Intermediate Hamiltonians for a Coulomb potential with an exponential core in two dimensions

In the continuum in two dimensions, H = −½∇² + V(r) in atomic units, with V(r) = −1/r + 10e^(−0.5r). Bound the lowest level E with |m| = 1 and with |m| = 2, by splitting off a solvable Coulomb Hamiltonian H₀ and projecting the rest on N functions. Errors, in brackets, are relative to the binding energy.

Bounds are rounded outwards (lower ones down, upper ones up), and the Sturmians' κ and Z in the safe direction. Errors come from the printed numbers.

Write H = H₀ + W with W > 0. By Cauchy–Schwarz, W ≥ Σ|i⟩(B⁻¹)ᵢⱼ⟨j| for any N functions, where Bᵢⱼ = ⟨i|1/W|j⟩. Bazley takes H₀'s lowest eigenstates, so the levels are bounded below by those of an N×N matrix, but capped at the first level of H₀ that is left out. Ritz's upper bound uses ⟨i|W|j⟩ in place of B⁻¹. Integrals and eigenvalues are enclosed in interval arithmetic, and errors are measured from the middle of a validated node count's interval. The tables give that matrix's lowest eigenvalue, the cap, and the resulting bounds.

For |m| = 1, −0.04302220 < E < −0.04302219, and the next level is between −0.025311 and −0.025310. The base potential −1.05/r leaves W = 0.05/r + 10e^(−0.5r). H₀'s levels begin −0.245, −0.0882 and −0.045, and its first two reduced radial functions are r^(3/2) e^(−7r/10) and (1 − 7r/25)r^(3/2) e^(−21r/50). In the first, ⟨1/W⟩ ≈ 0.576360, whose inverse 1.73503 replaces ⟨W⟩ = 116160247/39096300 ≈ 2.97113. For N = 2, with normalized functions, B ≈ [[0.5763600, −0.8896688], [−0.8896688, 19.98388]] and B⁻¹ ≈ [[1.86306, 0.0829420], [0.0829420, 0.0537329]].
N | matrix's lowest | cap | lower | Ritz | lower, next level
1 | 1.490 | −0.0882 | −0.0882 (105%) | 2.73 (6450%) | −0.0882 (248%)
2 | −0.03862 | −0.045 | −0.0450 (4.6%) | 0.203 (572%) | −0.0450 (78%)
3 | −0.043856 | −49/1800 | −0.04386 (1.9%) | −0.0410 (4.7%) | −0.0273 (7.9%)
4 | −0.043853 | −441/24200 | −0.04386 (1.9%) | −0.0416 (3.3%) | −0.02590 (2.3%)
6 | −0.043843 | −0.0098 | −0.04385 (1.9%) | −0.0419 (2.6%) | −0.02588 (2.3%)
The cap sets the lower bound on E at N = 1 and 2.

The deeper base −1.7/r, tuned for N = 6, has the levels −289/450, −0.2312 and −289/2450. In its lowest state, ⟨1/W⟩ ≈ 0.243889, whose inverse 4.10023 replaces ⟨W⟩ ≈ 5.03418. For N = 2, with normalized functions, B ≈ [[0.2438886, −0.1350916], [−0.1350916, 1.686466]] and B⁻¹ ≈ [[4.29061, 0.343692], [0.343692, 0.620487]].
N | matrix's lowest | cap | lower | Ritz | lower, next level
1 | 3.458 | −0.2312 | −0.232 (439%) | 4.40 (10300%) | −0.232 (817%)
2 | 0.3534 | −289/2450 | −0.1180 (174%) | 0.852 (2080%) | −0.1180 (366%)
3 | −0.02598 | −289/4050 | −0.0714 (66%) | 0.0334 (178%) | −0.0714 (182%)
4 | −0.04301492 | −289/6050 | −0.0478 (11%) | −0.04271 (0.73%) | −0.0478 (89%)
6 | −0.04303902 | −289/11250 | −0.043040 (0.041%) | −0.042962 (0.14%) | −0.02569 (1.5%)
The cap sets the lower bound on E at N = 1, 2, 3 and 4.

Bound Coulomb states are not complete, but the Sturmians Sₙ, which are r^(3/2) e^(−κr) times Laguerre polynomials orthonormal in the weight 1/r, are. With a base −Z/r, they make H₀ + ½κ² diagonal, with entries κ(n + 1.5) − Z for n = 0, 1, …. Projecting W on Sₙ/r then proves E ≥ −½κ² if that diagonal plus B⁻¹ is positive, and no omitted entry is negative. Any Z ≥ 1 keeps W positive, and Z is taken about as large as the omitted entries allow. The Ritz column uses its own κ, at which −½κ² is its result. For N = 1, κ = 0.42 and Z = 1.05 give the entries −0.42 and 0, and B⁻¹ ≈ 4.13111 lifts the first to 3.7. For N = 2, κ = 0.3 and Z = 1.05 give the entries −0.6, −0.3 and 0. Then B ≈ [[0.5060542, −0.8062038], [−0.8062038, 2.675557]], and the sum [[3.20044, 1.14516], [1.14516, 0.418814]] has determinant 0.029.
N | κ | Z | lower | Sturmian Ritz | time
1 | 0.42 | 1.05 | −0.0882 (105%) | −0.0042 (90%) | 70 ms
2 | 0.3 | 1.05 | −0.0450 (4.6%) | −0.0220 (49%) | 0.2 s
3 | 0.2942 | 1.32 | −0.04328 (0.60%) | −0.0389 (9.6%) | 0.3 s
4 | 0.29349 | 1.61 | −0.043069 (0.11%) | −0.04266 (0.84%) | 0.4 s
6 | 0.293362 | 2.2 | −0.0430307 (0.020%) | −0.04291 (0.26%) | 0.7 s
From below, six Sturmians beat the best result with six bound states.

For |m| = 2, −0.03785163 < E < −0.03785162, and the next level is between −0.02277 and −0.02276. With the base −1.05/r, H₀'s levels begin −0.0882, −0.045 and −49/1800, and its first two reduced radial functions are r^(5/2) e^(−21r/50) and (1 − 3r/25)r^(5/2) e^(−3r/10). In the first, ⟨1/W⟩ ≈ 10.45169, whose inverse 0.0956783 replaces ⟨W⟩ ≈ 0.615202. For N = 2, with normalized functions, B ≈ [[10.45169, −25.91325], [−25.91325, 192.4633]] and B⁻¹ ≈ [[0.143622, 0.0193372], [0.0193372, 0.00779936]].
N | matrix's lowest | cap | lower | Ritz | lower, next level
1 | 0.00748 | −0.045 | −0.0450 (19%) | 0.528 (1490%) | −0.0450 (98%)
2 | −0.04108 | −49/1800 | −0.0411 (8.6%) | −0.0268 (29%) | −0.0273 (20%)
3 | −0.04055 | −441/24200 | −0.0406 (7.3%) | −0.0353 (6.7%) | −0.0250 (9.8%)
4 | −0.04029 | −441/33800 | −0.0403 (6.5%) | −0.0361 (4.6%) | −0.0248 (8.9%)
6 | −0.04005 | −441/57800 | −0.0401 (5.9%) | −0.0366 (3.3%) | −0.0246 (8.1%)
The cap sets the lower bound on E at N = 1.

The deeper base −2.3/r, tuned for N = 6, has the levels −0.4232, −529/2450 and −529/4050. In its lowest state, ⟨1/W⟩ ≈ 0.509956, whose inverse 1.96095 replaces ⟨W⟩ ≈ 2.84221. For N = 2, with normalized functions, B ≈ [[0.5099561, −0.3977467], [−0.3977467, 2.754364]] and B⁻¹ ≈ [[2.20985, 0.319116], [0.319116, 0.409142]].
N | matrix's lowest | cap | lower | Ritz | lower, next level
1 | 1.538 | −529/2450 | −0.216 (471%) | 2.42 (6490%) | −0.216 (849%)
2 | 0.1317 | −529/4050 | −0.1307 (245%) | 0.357 (1040%) | −0.131 (475%)
3 | −0.02616 | −529/6050 | −0.0875 (131%) | −0.0059 (84%) | −0.0875 (284%)
4 | −0.037688 | −529/8450 | −0.0627 (66%) | −0.03752 (0.88%) | −0.0627 (175%)
6 | −0.03785362 | −529/14450 | −0.0378537 (0.0055%) | −0.0378451 (0.017%) | −0.0367 (61%)
The cap sets the lower bound on E at N = 1, 2, 3 and 4.

With Sturmians, the entries are κ(n + 2.5) − Z. For N = 1, κ = 0.3 and Z = 1.05 give the entries −0.3 and 0, and B⁻¹ ≈ 0.572533 lifts the first to 0.27. For N = 2, κ = 0.27613 and Z = 1.24 give the entries −0.549675, −0.273545 and 0.002585. Then B ≈ [[1.1187356, −1.0169824], [−1.0169824, 2.1790735]], and the sum [[1.002865, 0.7245767], [0.7245767, 0.5235285]] has determinant 0.000017.
N | κ | Z | lower | Sturmian Ritz | time
1 | 0.3 | 1.05 | −0.0450 (19%) | −0.0134 (65%) | 90 ms
2 | 0.27613 | 1.24 | −0.03813 (0.74%) | −0.0320 (15%) | 0.2 s
3 | 0.27535 | 1.51 | −0.037909 (0.15%) | −0.03758 (0.72%) | 0.3 s
4 | 0.27525 | 1.78 | −0.037882 (0.080%) | −0.03766 (0.51%) | 0.5 s
6 | 0.275156 | 2.3 | −0.0378555 (0.010%) | −0.037818 (0.089%) | 0.8 s
From below, these Sturmians don't beat the best result with six bound states.